Hyperradial lower bounds for the N–N–N trimer, with and without a three-body force

Three point particles, N–N–N (N is a nucleon with a spin-averaged force), are at rest in the continuum with no orbital angular momentum, symmetric in their positions. They have ħ²/2m = 20.735, and the model potential
v(r) = 600 exp(−3r) − 274 exp(−1.5r).
A three-body term W exp(−(ρ/2)²) depends on the hyperradius, ρ² = Σ|rᵢ − R|², where R is the centre of mass. Energies are in MeV and lengths in fm. Bound the ground-state energy E for W = −30, 0 and 8.

Bounds are rounded outwards (lower ones down, upper ones up), with Hall–Post levels rounded down and the K = 0 averages up. Gaps come from the printed numbers.

Pairs. With its coefficients rounded (the levels use them unrounded), an exact identity for the kinetic energy reads 27.65 (p₁₂² + p₁₃² + p₂₃²), with p₁₂ = (p₁ − p₂)/2 and likewise (Hall–Post). The pairs' lowest levels then give E ≥ 3 × (−2.192) = −6.576 for W ≥ 0, and a negative W can be added at its full depth.

The hyperradial bound. At fixed ρ, let U(ρ) be the lowest level of 20.735(ℒ² + 15/4)/ρ² + Σv, where the hyperangular Laplacian ℒ² is K(K + 4) on harmonics of degree K. Replacing that operator by U can only lower H, so E is above the lowest level of −20.735 d²/dρ² + U plus the three-body term. Truncating the harmonics would overestimate U. Instead, the harmonics left out lend their excess kinetic energy to the pairs, a share γ to each. With P the projector on those kept, v becomes the Schur complement [P(v + γ)⁻¹P]⁻¹ − γ, which underestimates U. Any fixed K fails far out. There one cuts a cap around each pair's collisions, with Neumann edges, and solves that pair alone, which holds for all larger ρ too. Below, the average over shapes is an uncertified overestimate of U, and the rest are lower bounds; a dash leaves it to the caps.
ρ | K = 0 average | K ≤ 6 | K ≤ 16 | K ≤ 36 | K ≤ 96 | caps
0.8 | 75.86 | 74.52 | 74.67 | 74.67 | 74.67 | −93.86
1.1 | −2.91 | −4.57 | −4.26 | −4.26 | −4.26 | −93.86
1.6 | −25.21 | −26.60 | −26.01 | −26.00 | −26.00 | −93.86
2.1 | −20.14 | −21.25 | −20.51 | −20.49 | −20.49 | −90.20
2.7 | −12.32 | −13.46 | −12.74 | −12.69 | −12.69 | −53.48
4 | −3.85 | – | −4.98 | −4.84 | −4.84 | −19.89
5 | −1.60 | – | −3.03 | −2.83 | −2.82 | −10.43
8 | 0.01 | – | −1.58 | −1.17 | −1.11 | −2.93
13 | 0.18 | – | – | −0.70 | −0.54 | −1.10
24 | 0.09 | – | – | – | −0.36 | −0.43
60 | 0.02 | – | – | – | – | −0.24
The well's bottom is at least −26.13, near ρ = 1.6. Concavity in v carries the bounds between grid points, and the radial problem uses a fine step function below them, or below the 15/4 term plus Σ min v where that is higher.

Lower bounds on E, each with its gap to the best upper bound (under Results), relative to that bound's size. Except for Hall–Post, a time covers only that row's new bounds on U, without the radial problem:
method | W = −30 | W = 0 | W = 8 | time
Hall–Post | −36.576 (170%) | −6.576 (15%) | −6.576 (54%) | 0.01 s
caps and min v | −61.3 (353%) | −52.4 (814%) | −50.3 (1075%) | 7.2 s
K ≤ 6 | −16.44 (21%) | −12.03 (110%) | −11.44 (167%) | 2.3 s
K ≤ 16 | −13.71 (1.3%) | −5.934 (3.5%) | −4.509 (5.4%) | 3.3 s
K ≤ 36 | −13.66 (0.89%) | −5.849 (2.0%) | −4.395 (2.7%) | 4.7 s
K ≤ 96 | −13.66 (0.89%) | −5.846 (2.0%) | −4.390 (2.6%) | 12 s
At W = 0 the hyperradial bound passes Hall–Post at K ≤ 16.

Temple's bound is not used, as ⟨H²⟩ was not available in closed form. Upper bounds ⟨H⟩ come from sums of correlated Gaussians, each timed from an already tuned start:
W | Gaussians | ⟨H⟩ | time
−30 | 16 | −13.54 | 1.5 s
−30 | 48 | −13.54 | 11 s
0 | 16 | −5.734 | 1.0 s
0 | 48 | −5.734 | 12 s
8 | 16 | −4.280 | 1 s
8 | 48 | −4.280 | 11 s

Results. The deepest pair is in [−0.2129, −0.2128]. For W = −30, −13.66 ≤ E ≤ −13.54 (the trial state's rms ρ is 2.53); a function of ρ alone reaches −13.0. For W = 0, −5.846 ≤ E ≤ −5.734 (the trial state's rms ρ is 3.34); a function of ρ alone reaches −5.15. For W = 8, −4.390 ≤ E ≤ −4.280 (the trial state's rms ρ is 3.74); a function of ρ alone reaches −3.65.